A particle in a polyiamond of ten triangles

▲A ▼B ▲C ··
▼D ▲E ▼F ··
▲G ▼H ▲I ▼J

These equilateral triangles of side 1 are joined along their common edges. Bound the lowest eigenvalue λ₁ of the continuum −∇² with hard walls. How much must be known about the higher levels?

Bounds are rounded outwards (lower ones down, upper ones up), and the tabulated levels μ are rounded down and Ritz values up. Gaps come from the printed bounds.

The area is 5√3/2, so Faber–Krahn gives λ₁ ≥ 4.195. Along the three lattice directions, chord lengths ℓ are at most (3, 3, 2) in E and H; (3, 2, 2) in A, C, D and F; (2, 2, 2) in B. Each chord costs at least π²/ℓ², |∇ψ|² is 2/3 of the three squared derivatives' sum, and no triangle, listed or not, has a smaller Σ1/ℓ² than the first, so λ₁ ≥ (2π²/3)(1/9 + 1/9 + 1/4) ≥ 3.107.

Crouzeix–Raviart functions are linear on each triangle and match only at edge midpoints. Their lowest level μ obeys μu = 16u − 4s, where s sums u over the other edges of an edge's two triangles. By Collatz–Wielandt, the largest s/u for any positive u on the 10 inner edges bounds μ from below:

edge | u | s | s/u ≤
AB | 13 | 23 + 13 = 36 | 2.770
AD | 23 | 13 + 51 = 64 | 2.783
BC | 13 | 13 + 23 = 36 | 2.770
CF | 23 | 13 + 51 = 64 | 2.783
DE | 51 | 23 + 51 + 68 = 142 | 2.785
EF | 51 | 23 + 51 + 68 = 142 | 2.785
EH | 68 | 51 + 51 + 41 + 46 = 189 | 2.780
GH | 41 | 68 + 46 = 114 | 2.781
HI | 46 | 68 + 41 + 17 = 126 | 2.740
IJ | 17 | 46 | 2.706

So μ ≥ 16 − 4×142/51 = 248/51, from DE and EF. Liu's bound 1/λ₁ ≤ 1/μ + (0.1893h)² allows for what such functions miss on triangles of side h. With h = 1 it gives λ₁ ≥ 4.141. From above, take a continuous piecewise linear ψ with these values on the lattice with h = 1/2, where dots lie on the wall:

     ·   ·   ·
   ·   9   9   ·
 ·  10  16  10   ·
   ·  12  12   ·
     ·   8   ·   ·   ·
   ·   3   3   1   ·
 ·   ·   ·   ·   ·

With Σψ² = 989 and Σψψ′ = 1889 over neighbouring pairs, λ₁ ≤ 32(2967 − 1889)/(2967 + 1889) ≤ 7.104. On finer meshes, the same two methods give:

h | edges | μ | lower | upper | gap/upper | time
1/2 | 50 | 5.8389 | 5.548 | 7.099 | 22% | 6 ms
1/4 | 220 | 6.123 | 6.040 | 6.532 | 7.5% | 10 ms
1/8 | 920 | 6.2219 | 6.200 | 6.360 | 2.5% | 20 ms
1/16 | 3760 | 6.257 | 6.251 | 6.307 | 0.89% | 0.1 s (also bounding λ₂ to λ₅)

The finest mesh also proves λ₂ ≥ ρ = 10.7. For a normalized trial state u of energy Λ < ρ and a field σ with div σ = −Λu, let η² = ∫|σ − ∇u|². Lehmann–Goerisch gives 1/λ₁ ≤ 1/Λ + ρη²/(Λ²(ρ − Λ)).

degree | triangles | η² | lower | upper Λ | gap/upper | time
2 | 40 | 0.092 | 6.13 | 6.351 | 3.5% | 7 ms
4 | 40 | 0.018 | 6.246 | 6.290 | 0.70% | 10 ms
2 | 96, graded | 0.0216 | 6.246 | 6.299 | 0.84% | 10 ms
4 | 152, graded | 9.6×10⁻⁵ | 6.27831 | 6.27855 | 0.0038% | 20 ms

Keep degree 4 without grading, whose lowest Ritz values are 6.290, 10.85, 17.24 and 18.00. With n states, ρ must bound level n + 1 and exceed the n-th of these.

n | source of ρ | ρ | λ₁ ≥ | gap/6.290
1 | two equal discs (Krahn–Szegő) | 8.39 | 6.218 | 1.1%
1 | h = 1/2 | 8.76 | 6.226 | 1.0%
1 | h = 1/4 | 10.0 | 6.241 | 0.78%
1 | h = 1/16 | 10.7 | 6.246 | 0.70%
2 | h = 1/16 | 17.1 | 6.260 | 0.48%
4 | h = 1/16 | 21.9 | 6.264 | 0.41%